Model of an ion on sidebands of two modes: lowest level of a sector

A doublet (σz = ±1, σ₊ = σ₋† = |↑⟩⟨↓|) couples to untruncated oscillators a and b. In units of a's quantum,
H = a†a + b†b + σz + 0.6(a²σ₊ + a†²σ₋) + 0.6(b†σ₊ + bσ₋).
Enclose the lowest energy E among the states that H connects to |0,0,↓⟩ (no quanta in a, none in b).

Bounds are rounded outwards (lower ones down, upper ones up). Gaps, misses and percentage errors come from the printed numbers.

a²σ₊ annihilates |0,0,↓⟩, and b†σ₊ and a†²σ₋ alternately generate |0,0,↓⟩, |0,1,↑⟩, |2,1,↓⟩, |2,2,↑⟩, |4,2,↓⟩, …. In this chain d(n) = ⟨n|H|n⟩ and β(n) = ⟨n−1|H|n⟩², counting sites from 0.
|2j,j,↓⟩: d(2j) = 2j + j − 1 = 3j − 1, β(2j) = 0.36(2j)(2j−1).
|2j,j+1,↑⟩: d(2j+1) = 2j + (j+1) + 1 = 3j + 2, β(2j+1) = 0.36(j+1).
Thus d = −1, 2, 2, 5, 5, 8, 8, 11, … and β = 0, 0.36, 0.72, 0.72, 4.32, 1.08, 10.8, 1.44, ….

For any weight q > 0, a link can lower the energy by at most qψ(n)² + (β/q)ψ(n−1)², by a completed square. So H ≥ diag R, with R(n) = d(n) − q(n) − β(n+1)/q(n+1) and q(0) = 0. The weights q(2j) = 1.5(2j) and q(2j+1) = 2.5(j+1) give
R(2j) = 3j − 1 − 1.5(2j) − 0.144 = −1.144,
R(2j+1) = 3j + 2 − 2.5(j+1) − 0.24(2j+1) = 0.02j − 0.74.
So R = −1.144, −0.74, −1.144, −0.72, −1.144, … and E ≥ R(0) = −1.144.

Now keep sites 0 to 3 exact. For the tail, q(2j) = 1.25(2j) and q(2j+1) = 1.25(j+1) give
R(2j) = 3j − 1 − 1.25(2j) − 0.288 = 0.5j − 1.288,
R(2j+1) = 3j + 2 − 1.25(j+1) − 0.288(2j+1) = 1.174j + 0.462.
Beyond site 3, R(n) ≥ R(4) = −0.288 ≥ x = −1.125, so there the pivots of H − x, eliminated inwards by p(n) = d(n) − x − β(n+1)/p(n+1), are at least q(n). From q(4) = 5, rounding down:
p(3): 6.125 − 4.32/5 → 5.261
p(2): 3.125 − 0.72/5.261 → 2.9881
p(1): 3.125 − 0.72/2.9881 → 2.884
p(0): 0.125 − 0.36/2.884 → 0.0001
All are positive, so E ≥ −1.125. The state ψ = (100, −21, 6, −1) has Σψ² = 10478 and Σdψ² = −10000 + 882 + 72 + 5 = −9041, and the links subtract 2(2100√0.36 + 126√0.72 + 6√0.72) ≥ 2744, so ⟨H⟩ ≤ (−9041 − 2744)/10478 ≤ −1.1247.

The coupling lowers the level by S = d(0) − E ≈ 0.125. Each row is a separate certificate, whose pivots keep more digits than the worked ones.
last site kept | lower (pivots) | upper (chain cut there) | gap/S | time
1 | −1.127 | −1.115 | 0.096 | 2 ms
2 | −1.12537 | −1.12439 | 0.0078 | 3 ms
3 | −1.124833 | −1.124768 | 5.2e-4 | 3 ms
4 | −1.1248220 | −1.1248190 | 2.4e-5 | 3 ms
5 | −1.12482043 | −1.12482021 | 1.8e-6 | 4 ms
6 | −1.1248203904 | −1.1248203838 | 5.3e-8 | 4 ms

The bound −1.144 misses by 15% of S, of which 87% is ⟨R⟩ − R(0) and 13% the dropped squares. Uncertified, ⟨a†a⟩ ≈ 0.00686, ⟨b†b⟩ ≈ 0.0449 and ⟨σz⟩ ≈ −0.917.

Second-order perturbation theory about site 0 gives −1 − 0.36/3 ≈ −1.1200, which is too high by 3.9% of S. Fourth order adds (0.36/3²)(0.36/3 − 0.72/3) ≈ −0.0048, and the sum, −1.1248, is too high by 0.016% of S.

With the couplings scaled by λ, new round weights, and the miss and S taken from each row's upper bound:
λ | bound from the least R | E | its miss/S
0.25 | −1.00900 | [−1.00752, −1.00751] | 20%
0.5 | −1.03600 | [−1.03031, −1.03030] | 19%
1.5 | −1.450 | [−1.296, −1.295] | 53%
2 | −2.440 | [−1.571, −1.570] | 153%